SU(2) electrons at fillings 1/5, 2/3 and 3/2 of the lowest Landau level, near a stronger dielectric

Electrons with two degenerate flavours on the infinite plane are confined to the lowest Landau level, with ν particles per flux quantum. Lengths are in magnetic lengths ℓ, and energies in e²/ℓ. A half-space with 9 times the host's permittivity begins at distance 1.5, which gives each unit charge an image −0.8. The pair potential is v(r) = 1/r − 0.8/√(r² + 9), with transform v̂(k) = 2π(1 − 0.8 exp(−3k))/k. We bound ε, the least interaction energy per particle less the uniform mean field, over all flavour states, in this projected model.

Bounds are rounded outwards: lower ones and their terms down, and upper ones (the trial states' energies) up. Gaps and percentages come from the printed numbers.

The guiding centres Rⱼ have a structure factor s = ⟨|Σⱼ exp(ik·Rⱼ)|²⟩/N ≥ 0, averaged over angles and without the mean density's peak. Write x = k² and [f] = ∫s f exp(−x/2) dx. A particle has on average aₘ = 2ν − 2(−1)ᵐ + [Lₘ] ≥ 0 partners of relative angular momentum m, with Laguerre's Lₘ(x). Swapping a pair's flavours gives −(−1)ᵐ, so the SU(2) generators' structure factor, also nonnegative, has moments [Lₘ]′ = 3 − (3/2)aₘ for even m and −3 + (1/2)aₘ for odd m. Pairs of holes can't be negative in number either, so aₘ ≥ 12 − 12/ν for odd m and 4 − 4/ν for even m. With U = v̂/(4π), ε = ε₀ + [U]/2, where ε₀ = −½∫U exp(−x/2) dx = −0.50483, rounded down. Since s ≥ 0, any W ≤ U has [W] ≤ [U], and any Y ≥ 0 has [Y] ≥ 0. A certificate is a W whose moment the constraints bound from below. Interval arithmetic proves each inequality for all x > 0.

ν = 1/5.
W = 0.4L₀ + 0.06L₁ = 0.46 − 0.06x ≤ U

x | 0.5 | 1 | 2.5 | 4 | 7 | 10 | 15
U | 0.6393 | 0.4801 | 0.3140 | 0.2495 | 0.1889 | 0.1581 | 0.1291
W | 0.4300 | 0.4000 | 0.3100 | 0.2200 | 0.0400 | −0.1400 | −0.4400

So [W] = 0.68 − 0.92ν + 0.4a₀ + 0.06a₁, and ε ≥ −0.50483 + 0.24800 = −0.25683.

ν = 2/3.
W = 0.288L₀ + 0.017L₁ = 0.305 − 0.017x ≤ U

x | 0.5 | 1 | 2 | 4 | 6 | 10 | 15
U | 0.6393 | 0.4801 | 0.3495 | 0.2495 | 0.2040 | 0.1581 | 0.1291
W | 0.2965 | 0.2880 | 0.2710 | 0.2370 | 0.2030 | 0.1350 | 0.0500

So [W] = 0.542 − 0.61ν + 0.288a₀ + 0.017a₁, and ε ≥ −0.5049 + 0.0676 = −0.4373.

ν = 3/2.
W = 0.341L₀ + 0.031L₁ = 0.372 − 0.031x ≤ U

x | 0.5 | 1 | 2 | 4 | 7 | 10 | 15
U | 0.6393 | 0.4801 | 0.3495 | 0.2495 | 0.1889 | 0.1581 | 0.1291
W | 0.3565 | 0.3410 | 0.3100 | 0.2480 | 0.1550 | 0.0620 | −0.0930

So [W] ≥ 0.08266 + 0.341(a₀ − 4/3) + 0.031(a₁ − 4), and ε ≥ −0.50483 + 0.04133 = −0.46350.

Upper bounds come from Hartree–Fock states with full flavours and one partly filled. Uniform occupation f of a flavour gives its particles fε₀.

State | ν = 1/5 | ν = 2/3 | ν = 3/2
uniform occupation | −0.1009 | −0.336 | −0.4206
stripes | −0.1860 (period 4.8) | −0.379 (period 4.2) | −0.4440 (period 4)
triangular Wigner crystal | −0.2105 | −0.389 (of holes) | −0.4463
triangular crystal of 2-particle bubbles | −0.1442 | −0.373 (of holes) | −0.4437

Optimized lower bounds follow, first from the pair constraints up to a given m, and last with one group of them left out.

Constraints | ν = 1/5 | ν = 2/3 | ν = 3/2 | Time
s ≥ 0 alone | −0.5049 | −0.505 | −0.5049 | –
m ≤ 1 | −0.2537 | −0.437 | −0.4633 | 0.1 s
m ≤ 3 | −0.2272 | −0.437 | −0.4633 | 0.2 s
m ≤ 5 | −0.2215 | −0.436 | −0.4633 | 0.2 s
m ≤ 7 | −0.2206 | −0.434 | −0.4633 | 0.3 s
m ≤ 11 | −0.2206 | −0.433 | −0.4631 | 0.3 s
m ≤ 15 | −0.2205 | −0.433 | −0.4631 | 0.5 s
m ≤ 19 | −0.2204 | −0.433 | −0.4631 | 0.5 s
m ≤ 19 without aₘ ≥ 0 | −0.5049 | −0.505 | −0.4631 | –
m ≤ 19 without the flavour channel | −0.2204 | −0.437 | −0.4631 | –
m ≤ 19 without hole pairs | – | – | −0.5049 | –

With gaps relative to the best trial energy:
At ν = 1/5, −0.2204 ≤ ε ≤ −0.2105 (4.7%); at maximal polarization, the pair constraints of the one partly filled flavour give ε ≥ −0.2203.
At ν = 2/3, −0.433 ≤ ε ≤ −0.389 (11%); at maximal polarization, the pair constraints of the one partly filled flavour give ε ≥ −0.404.
At ν = 3/2, −0.4631 ≤ ε ≤ −0.4463 (3.8%); at maximal polarization, the pair constraints of the one partly filled flavour give ε ≥ −0.4619.

The first amplitudes at the relaxations' optima are uncertified, and 0 means under 0.0005.

m | 0 | 1 | 2 | 3 | 4 | 5 | 6 | 7
pseudopotential Vₘ | 0.658 | 0.242 | 0.151 | 0.111 | 0.0886 | 0.0743 | 0.0644 | 0.0571
ν = 1/5: aₘ with pair constraints | 0 | 0 | 0 | 0 | 0 | 0 | 0 | 0
in the best trial state | 0 | 0.01 | 0 | 0.17 | 0 | 0.71 | 0 | 1.38
ν = 2/3: aₘ with pair constraints | 0 | 0.40 | 3.06 | 2.73 | 0 | 0 | 0 | 3.61
in the best trial state | 0 | 2.14 | 0 | 2.70 | 0 | 3.04 | 0 | 2.76
ν = 3/2: aₘ with pair constraints | 1.33 | 4.00 | 1.40 | 5.56 | 1.69 | 4.00 | 1.33 | 4.00